Is Seidl's plan optimal for three electrons with a softened Coulomb repulsion?

On a continuous line, the unit cells from x = 0 to 9 have constant densities ρ = A 0.35, B 0.65, C 0.55, D 0.6, E 0.35, F 0.2, G 0.15, H 0.1, J 0.05. Pairs at distance d repel with w = 1/√(d² + 6.25). V is the least mean repulsion of any plan, a joint distribution of the 3 positions with density ρ.

Bounds on V are rounded outwards (lower ones down, upper ones up), and percentages come from the printed numbers. Numbers after “at least” are rounded down, and those after “within” up, as is the constant κ.

With ∫xρ = 9.45 and ∫x²ρ = 41.300, the mean d² of a pair is at most (41.300 − 89.303/3) ≈ 11.53, which would need a fixed centre of mass. As w is falling and convex in d², V ≥ 0.711.

The running totals of ρ are 0.35, 1, 1.55, 2.15, 2.5, 2.7, 2.85, 2.95, 3. Seidl's plan puts particles where they reach t, t + 1 and t + 2, for t uniform in (0, 1), moving linearly through
t | positions | repulsion, at the unrounded positions
0 | 0, 2, 3.75 | 0.862
0.15 | 0.43, 2.27, 4 | 0.880
0.35 | 1, 2.64, 4.57 | 0.880
0.5 | 1.23, 2.91, 5 | 0.860
0.55 | 1.31, 3, 5.25 | 0.843
0.7 | 1.54, 3.25, 6 | 0.795
0.85 | 1.77, 3.5, 7 | 0.734
0.95 | 1.92, 3.67, 8 | 0.680
1 | 2, 3.75, 9 | 0.634
Integrating over t gives V ≤ 0.8204662. The plan would be optimal if w were convex in d, but w is concave below d ≈ 1.77. The tangent at d = 3.19 stays under w down to 0, and using it on that stretch makes w convex and gives V ≥ 0.8023381. The two differ because neighbours come within 1.64.

A plan on cell centres becomes a continuous one, with the same distances, when all particles slide together across their cells. This one gives V ≤ 0.8243:
probability | cells | d | repulsion, rounded
0.2 | ACE | 2, 4, 2 | 0.3123 + 0.2120 + 0.3123 = 0.8366
0.15 | ADD | 3, 3, 0 | 0.2561 + 0.2561 + 0.4000 = 0.9122
0.15 | BCE | 1, 3, 2 | 0.3714 + 0.2561 + 0.3123 = 0.9398
0.2 | BCF | 1, 4, 3 | 0.3714 + 0.2120 + 0.2561 = 0.8395
0.15 | BDG | 2, 5, 3 | 0.3123 + 0.1789 + 0.2561 = 0.7473
0.1 | BDH | 2, 6, 4 | 0.3123 + 0.1538 + 0.2120 = 0.6781
0.05 | BDJ | 2, 7, 5 | 0.3123 + 0.1345 + 0.1789 = 0.6257

For a lower bound, take any plan and round each coordinate up or down at random, independently and without bias, to a mesh of spacing h. That adds a variance of h²/6 on average, so if w″ ≤ κ the repulsion rises by at most κh²/6 for each pair, or κh²/2 in all. Here w″ peaks at d² = 9.375, and κ = 0.013 suffices. Whatever the plan, each cell's weight goes equally to its ends, giving node occupations m. So for any potential u on the nodes, the rounded plan costs at least the mesh bound, Σmu + min(repulsion − Σu), minimized over all their configurations. For h = 1, with an optimal u rounded:
x = 0, 1, 2, 3, 4, 5, 6, 7, 8, 9: m = 0.175, 0.5, 0.6, 0.575, 0.475, 0.275, 0.175, 0.125, 0.075, 0.025; u = 0.2109, 0.3113, 0.3896, 0.3924, 0.3647, 0.2615, 0.1722, 0.1031, 0.0507, 0
Rounded down, Σmu is 0.94391 and the minimum is −0.12864, with particles at 1, 3 and 8.

Finer meshes, with upper bounds from sliding plans across cells of side h (the best of which stands for V in gap/V), give
h | nodes | mesh bound | κh²/2, rounded up | V ≥ | V ≤ | gap/V | time
1 | 10 | 0.8152 | 0.0065 | 0.8087 | 0.8243 | 1.9% | 0.01 s
1/2 | 19 | 0.8168 | 0.0017 | 0.8151 | 0.8207 | 0.68% | 0.01 s
1/4 | 37 | 0.81816 | 0.00041 | 0.81775 | 0.81910 | 0.16% | 0.03 s
1/8 | 73 | 0.81847 | 0.00011 | 0.81836 | 0.81869 | 0.040% | 0.08 s
1/16 | 145 | 0.818534 | 0.000026 | 0.818508 | 0.818593 | 0.010% | 0.4 s
1/32 | 289 | 0.8185526 | 0.0000064 | 0.8185462 | 0.8185652 | 0.0023% | 3 s

In the finest mesh plan, particles come as close as 0.031, and the centre of mass has variance 0.46, against 0.63 in Seidl's. A particle's mean distance to its nearest neighbour, by its cell, is (uncertified)
cell | A | B | C | D | E | F | G | H | J
Seidl's plan | 1.82 | 1.70 | 1.71 | 1.73 | 1.91 | 2.42 | 3.12 | 3.92 | 4.79
mesh plan | 2.32 | 1.43 | 1.32 | 1.24 | 1.97 | 2.91 | 3.28 | 4.07 | 4.93

The best of these bounds are 0.8185462 ≤ V ≤ 0.8185652, so Seidl's plan is too high by at least 0.23%. Changing the range in w = 1/√(d² + s), and taking the better of the mesh h = 1/16 and the bounds from Seidl's plan:
s | V ≥ | V ≤ | Seidl's plan | which is
1 | 1.1288 | 1.1289 | 1.1289 | optimal, as the tangent at d = 1.28 leaves w unchanged at all its distances
2.25 | 1.019582 | 1.019671 | 1.019671 | within 0.0088%, but not proved optimal
16 | 0.607115 | 0.607147 | 0.613034 | too high by at least 0.96%
56.25 | 0.36904 | 0.36905 | 0.37170 | too high by at least 0.71%